The Hartree–Fock weight in indole, from energy moments

Indole, C₈H₇N, has the SMILES c1ccc2[nH]ccc2c1, whose order numbers its heavy atoms. It is held planar, with these (y, z) in Å: C1 (−0.72, −2.09), C2 (0.69, −2.09), C3 (1.41, −0.90), C4 (0.69, 0.29), N5 (1.12, 1.60), C6 (0.02, 2.45), C7 (−1.13, 1.70), C8 (−0.73, 0.32), C9 (−1.43, −0.90). Hydrogens lie on the outer bisectors, with C–H = 1.09 Å and N–H = 1.01 Å. Ĥ is the Coulomb Hamiltonian of 8 of its 10 valence π electrons (54 electrons in all are frozen) in 8 orbitals: π₂² π₃² π₄² π₅² of Hartree–Fock (RHF) in 6-31G, and the 4 virtual π combinations closest to the STO-3G space. Its rounded integrals define a finite-basis problem, not the continuum one. Energies are in mEh, with totals counted from E(RHF) = −361.334 Eh. The Fock levels are π₂ −461 (22% on C1), π₃ −382 (27% on C7), π₄ −299 (29% on C1), π₅ −279, π₆ 209, π₇ 261, π₈ 337 (32% on C7) and π₉ 481 (21% on C8). Percentages are uncertified weights of orbitals on atoms and, below, of vectors in excitations i → a of the RHF determinant (only the largest are listed).

ψ is the lowest of 1764 ¹A′ states (in Cs), with energy E₀. Bound w = |⟨Φ|ψ⟩|², for the RHF determinant Φ, from its Lanczos coefficients a_k (diagonal) and b_k, which encode its energy moments, and a sharp floor under the second level. Bounds are rounded outwards. Widths are taken from the printed bounds; other table entries, intermediate steps and diagnostics use unrounded values.

As exceptions, (V/D)², the share of the variance and the share of the slack come from the printed numbers.

The second ¹A′ level (44% π₄ → π₆), rounded down, is β = 158. A verified Cholesky factorization of Ĥ − β plus a rank-one term proves that only ψ lies below it (this step needs the whole matrix, and is not timed below). So w is Φ's whole weight below 158. These are the heaviest excitations in ψ, each with the norm V and mean energy D of its part of ĤΦ, and the first-order weight (V/D)² (all uncertified):
excitation | coupling V | energy D | (V/D)² | weight in ψ
π₄ π₅ → π₆ π₇ | 77 | 725 | 0.011 | 0.013
π₃ π₅ → π₆ π₈ | 75 | 925 | 0.0066 | 0.012
π₅² → π₆² | 57 | 591 | 0.0093 | 0.011
π₄² → π₇² | 67 | 674 | 0.0099 | 0.010
π₂ π₄ → π₇ π₉ | 61 | 1182 | 0.0027 | 0.0055

Their V² make up 37% of the variance, b₁² = 250.95². With a₁ = 0, Cantelli's inequality gives w ≥ 158²/(158² + 250.95²) ≈ 0.283. Next, a₂ = 857.76, so the Ritz values are 428.88 ∓ √(428.88² + 250.95²) = −68.02 and 925.78. As E₀ is below the first, averaging (Ĥ − 925.78)² in Φ gives w ≤ (250.95² + 925.78²)/993.80² ≈ 0.932 (Gauss). For the other side, the pivots of the Lanczos matrix minus β start from d₁ = −158, with d₂ = 857.76 − 158 + 250.95²/158 = 1098.3. Closing the chain with a* = β + b₂²/d₂ = 158 + 408.59²/1098.3 = 310.0 makes β an eigenvalue, with the levels −110.3, 158 and 1120.1 (Gauss–Radau) and the lowest eigenvector (1, −0.4396, 0.4273). No spectrum with these moments has less weight below β (Chebyshev–Markov–Stieltjes), so w ≥ 1/(1 + 0.4396² + 0.4273²) ≈ 0.726.

Repeating this for 8 steps (19 ms to find a_k and b_k), the lowest levels also enclose E₀ (Lehmann, Ritz). The last column uses the uncertified w = 0.8954:
k | a_k | b_k | d_k | a* | E₀ ≥ | E₀ ≤ | w ≥ | w ≤ | width/(1 − w)
1 | 0 | 251 | −158 | −241 | −398.6 | 0 | 0.283 | 1 | 6.9
2 | 858 | 409 | 1098 | 310 | −110.4 | −68.0 | 0.726 | 0.932 | 2.0
3 | 1349 | 634 | 1039 | 545 | −85.8 | −77.0 | 0.848 | 0.908 | 0.57
4 | 1663 | 753 | 1119 | 664 | −81.2 | −78.9 | 0.880 | 0.900 | 0.19
5 | 1999 | 843 | 1335 | 691 | −80.01 | −79.44 | 0.8910 | 0.8966 | 0.054
6 | 2124 | 859 | 1433 | 673 | −79.70 | −79.55 | 0.8942 | 0.8958 | 0.015
7 | 1934 | 897 | 1261 | 796 | −79.626 | −79.586 | 0.89503 | 0.89552 | 0.0047
8 | 2068 | 937 | 1272 | 849 | −79.608 | −79.595 | 0.89526 | 0.89543 | 0.0016

At k = 3, 79% of the slack is in the lower bound, whose spectrum puts 0.084 at 158. The true second level has 8.1×10⁻⁷, and the heaviest excited levels have 0.0030 at 437 (28% π₂ → π₇), 0.0066 at 451 (10% π₅² → π₆²) and 0.025 at 462 (18% π₄ π₅ → π₆ π₇), uncertified. Lowering β to 39 or −32 would leave w ≥ 0.733 or 0.366. Knowing E₀ = −79.60 would give Eckart's w ≥ 158/237.60 ≈ 0.664, and Gordon's w ≤ 1/(1 + (79.60/250.95)²) ≈ 0.909, and then [0.866, 0.899] at k = 2, [0.8890, 0.8960] at k = 3 and [0.8938, 0.8956] at k = 4.